Random isotopes in a harmonic chain: the zero-point energy

Atoms of mass 1 on the infinite chain have one displacement x each. A site has 2 neighbours. A bond costs ½K(x_i − x_j)², with K = 1, and each site has a tether x². Independently, with probability 1/2, each atom has its mass multiplied by 9.
Bound the quantum ground-state energy per atom, e, with ħ = 1.

Bounds and ranges, including those in percent, are rounded outwards (lower ends down, upper ends up). Gaps and other percentages come from the printed bounds.

Let ξ = 1 or 1/9 be the factor on an atom's inverse mass, so that ξ_k = ⟨ξᵏ⟩ = 5/9, 41/81, 365/729, 3281/6561, 29525/59049. With D the force-constant matrix in mass-weighted coordinates, e = ½ tr √D per atom. This is 0.983342 to 0.983343 if every ξ = 1, and 0.327780 to 0.327781 if every ξ = 1/9. It is jointly concave in the ξ's and, as a trace norm, jointly convex in their square roots. By Jensen's inequality, the uniform crystal with ξ = 5/9 gives e ≤ 0.7330, and that with ξ = 4/9 = ⟨√ξ⟩² gives e ≥ 0.6555. The latter is also the energy of two pure domains, up to rounding.

At most μ₀ = 1 mode per atom can have ω > 0. The moments μ_k = tr Dᵏ per atom are sums over closed walks on the atoms. Staying has the weight 4/m, and stepping along a bond −K/m. Using one atom j times brings a factor ξ_j:
μ₁ = 4ξ₁ = 20/9
μ₂ = 16ξ₂ + 2ξ₁² = 706/81
μ₃ = 64ξ₃ + 24ξ₁ξ₂ = 28280/729
μ₄ = 256ξ₄ + 128ξ₁ξ₃ + 66ξ₂² + 4ξ₁²ξ₂ = 396194/2187
μ₅ = 1024ξ₅ + 640ξ₁ξ₄ + 680ξ₂ξ₃ + 40ξ₁²ξ₃ + 40ξ₁ξ₂² ≈ 874.0233

Now 2e sums ω over the modes, and μ_k sums ω²ᵏ. By Hölder's inequality, e ≤ ½√(μ₀μ₁) ≤ 0.7454 and e ≥ ½√(μ₁³/μ₂) ≥ 0.5610. Polynomials that are nonnegative for ω ≥ 0 and have no odd power beyond ω, summed over the modes, do better:
(ω − 1)²(ω − 2)²(ω² + 6ω + 11) = ω⁶ − 12ω⁴ + 75ω² − 108ω + 44 ≥ 0, so 216e ≤ 44μ₀ + 75μ₁ − 12μ₂ + μ₃, or e ≤ 0.6707.
ω(ω − 1.5)²(ω − 2)²(244ω³ + 1708ω² + 4309ω + 4116) = 244ω⁸ − 3194ω⁶ + 16155.25ω⁴ − 47655ω² + 37044ω ≥ 0, so 74088e ≥ 47655μ₁ − 16155.25μ₂ + 3194μ₃ − 244μ₄, or e ≥ 0.6045.

Such polynomials with n double roots need the moments up to μ_2n, and the best roots are Gauss nodes. The moments are exact, from an expansion in the fluctuations of ξ with the listed number of terms.
n | μ_2n/μ_(2n−1) | terms | e ≥ | e ≤ | gap/upper bound | seconds from n − 1 to n
2 | 4.67 | 66 | 0.612 | 0.667 | 8.2% | 0.002
3 | 4.95 | 182 | 0.6459 | 0.6582 | 1.9% | 0.003
4 | 5.14 | 458 | 0.65440 | 0.65739 | 0.45% | 0.004
5 | 5.27 | 1052 | 0.65553 | 0.65717 | 0.25% | 0.006
6 | 5.36 | 2352 | 0.65636 | 0.65702 | 0.10% | 0.01
8 | 5.48 | 10712 | 0.656934 | 0.656990 | 0.0085% | 0.04
10 | 5.55 | 45984 | 0.656973 | 0.656986 | 0.0020% | 0.2
11 | 5.58 | 93920 | 0.656982 | 0.656986 | 0.00061% | 0.4
In all, 0.656982 ≤ e ≤ 0.656986.

The random mixture lies 0.216% to 0.218% above two pure domains, so zero-point motion strictly favours demixing. At other probabilities, with n = 15:
probability | μ₁ | μ₂ | e ≥ | e ≤ | excess over domains
0.1 | 164/45 | 16.08 | 0.918303 | 0.918304 | 0.056% to 0.057%
0.25 | 28/9 | 358/27 | 0.820525 | 0.820526 | 0.130% to 0.132%
0.75 | 4/3 | 118/27 | 0.492732 | 0.492733 | 0.215% to 0.217%
0.9 | 0.8 | 418/225 | 0.393844 | 0.393845 | 0.128% to 0.130%